Delsarte–Yudin bounds for 7 particles on the sphere S² with the Hertzian repulsion max(0, 1 − r/1.7)^(5/2)

N = 7 classical particles lie on the unit sphere in ℝ³, and r is the chord between two. The energy E sums max(0, 1 − r/1.7)^(5/2) over all 21 pairs, and E₀ is its minimum. Particles may coincide.

Bounds, including those on the energy's second difference in N, are rounded outwards (lower ones down, upper ones up). Gaps and the slack on the trial come from the printed bounds.

Write max(0, 1 − r/1.7)^(5/2) as f(t), with t = x·y = 1 − r²/2. The zonal polynomials of S² are P₁ = t, P₂ = (3t² − 1)/2, P₃ = (5t³ − 3t)/2, P₄ = (35t⁴ − 30t² + 3)/8, P₅ = (63t⁵ − 70t³ + 15t)/8, … By the addition theorem, each structure factor S_k = 1 + (2/7) Σ_pairs P_k(t) is a sum of squares. For h = Σ c_k P_k,
E = 24.5 c₀ − 3.5 h(1) + Σ_pairs (f − h) + 3.5 Σ_(k≥1) c_k S_k,
so E₀ ≥ 24.5 c₀ − 3.5 h(1) if h ≤ f and c₁, c₂, … ≥ 0. Numerically f = 0.0917 + 0.208 P₁ + 0.201 P₂ + 0.130 P₃ + 0.0741 P₄ + 0.0489 P₅ + 0.0359 P₆ + 0.0262 P₇ + 0.0204 P₈ + … No coefficient with 1 ≤ k ≤ 20 is below −10⁻⁵.

Linear programs find h, and interval arithmetic proves h ≤ f. The dual optimum (uncertified) gives a particle w partners at each contact point t, and its first negative S_k shows the least degree worth trying next.
degree | t (w) with w ≥ 0.01 | f(t) | lower bound | next S_k ≤ −0.002 (k ≤ 30) | seconds
1 | −0.167 (6) | 0.003 | 0.068 | S₂ = −1.8 | 0.05
2 | −1 (1.3), 0.067 (4.7) | 0, 0.017 | 0.2801 | S₃ = −0.78 | 0.04
3 | −0.805 (1.9), 0.138 (4.1) | 0, 0.025 | 0.3515 | S₆ = −0.56 | 0.03
6 | −1 (0.27), −0.756 (1.7), 0.142 (4) | 0, 0, 0.025 | 0.3542 | S₇ = −0.19 | 0.03
8 | −0.917 (0.74), −0.701 (1.3), 0.144 (4) | 0, 0, 0.025 | 0.3550 | – | 0.05

The best of 300 descents has, numerically, the point group D5h and 2 kinds of site (5 + 2). Its pairs lie at t = −1 (×1), −0.809 (×5), 0 (×10), 0.309 (×5), where f = 0, 0, 0.01159, 0.05286 (at the unrounded t). Its S_k start 0, 0.036, 0, 2.1, 1.8, 0.027, 0.81, 1.6. Its verified energy gives 0.3550 ≤ E₀ ≤ 0.3802. Relative to the upper bound, the gap is 82% at degree 1, 26% at 2, 7.5% at 3, 6.8% at 6 and 6.6% at 8.

A short certificate is exactly
h = 0.0585 + 0.1246 P₁ + 0.0949 P₂ + 0.0311 P₃,
with h ≤ f proved on 19 subintervals. It has h(1) = 0.3091 against f(1) = 1, so E₀ ≥ 0.3514. Its slack on the trial is 0.0288. From unrounded values, S₂ supplies 41.3% of that. The table shares out the rest, assigning the trial's pairs to the nearest local minimum of f − h.
t | P₁, P₂, P₃ | f | h | pairs | share of slack
−0.806 | −0.806, 0.474, −0.1 | 0 | −0.00001 | 6 | 8.2%
0.138 | 0.138, −0.471, −0.2 | 0.02472 | 0.02472 | 15 | 50.5%

The same h gives E₀ ≥ 0.02925N² − 0.15455N for every N.
N | lower | upper
5 | −0.042 | 0.068
6 | 0.1257 | 0.1391
7 | 0.3514 | 0.3802
8 | 0.6356 | 0.6636
9 | 0.9783 | 1.0393
A negative bound says less than E₀ ≥ 0, which holds as f ≥ 0.
With the best bounds for 7, this puts E₀(8) − 2E₀(7) + E₀(6) between 0.0009 and 0.093.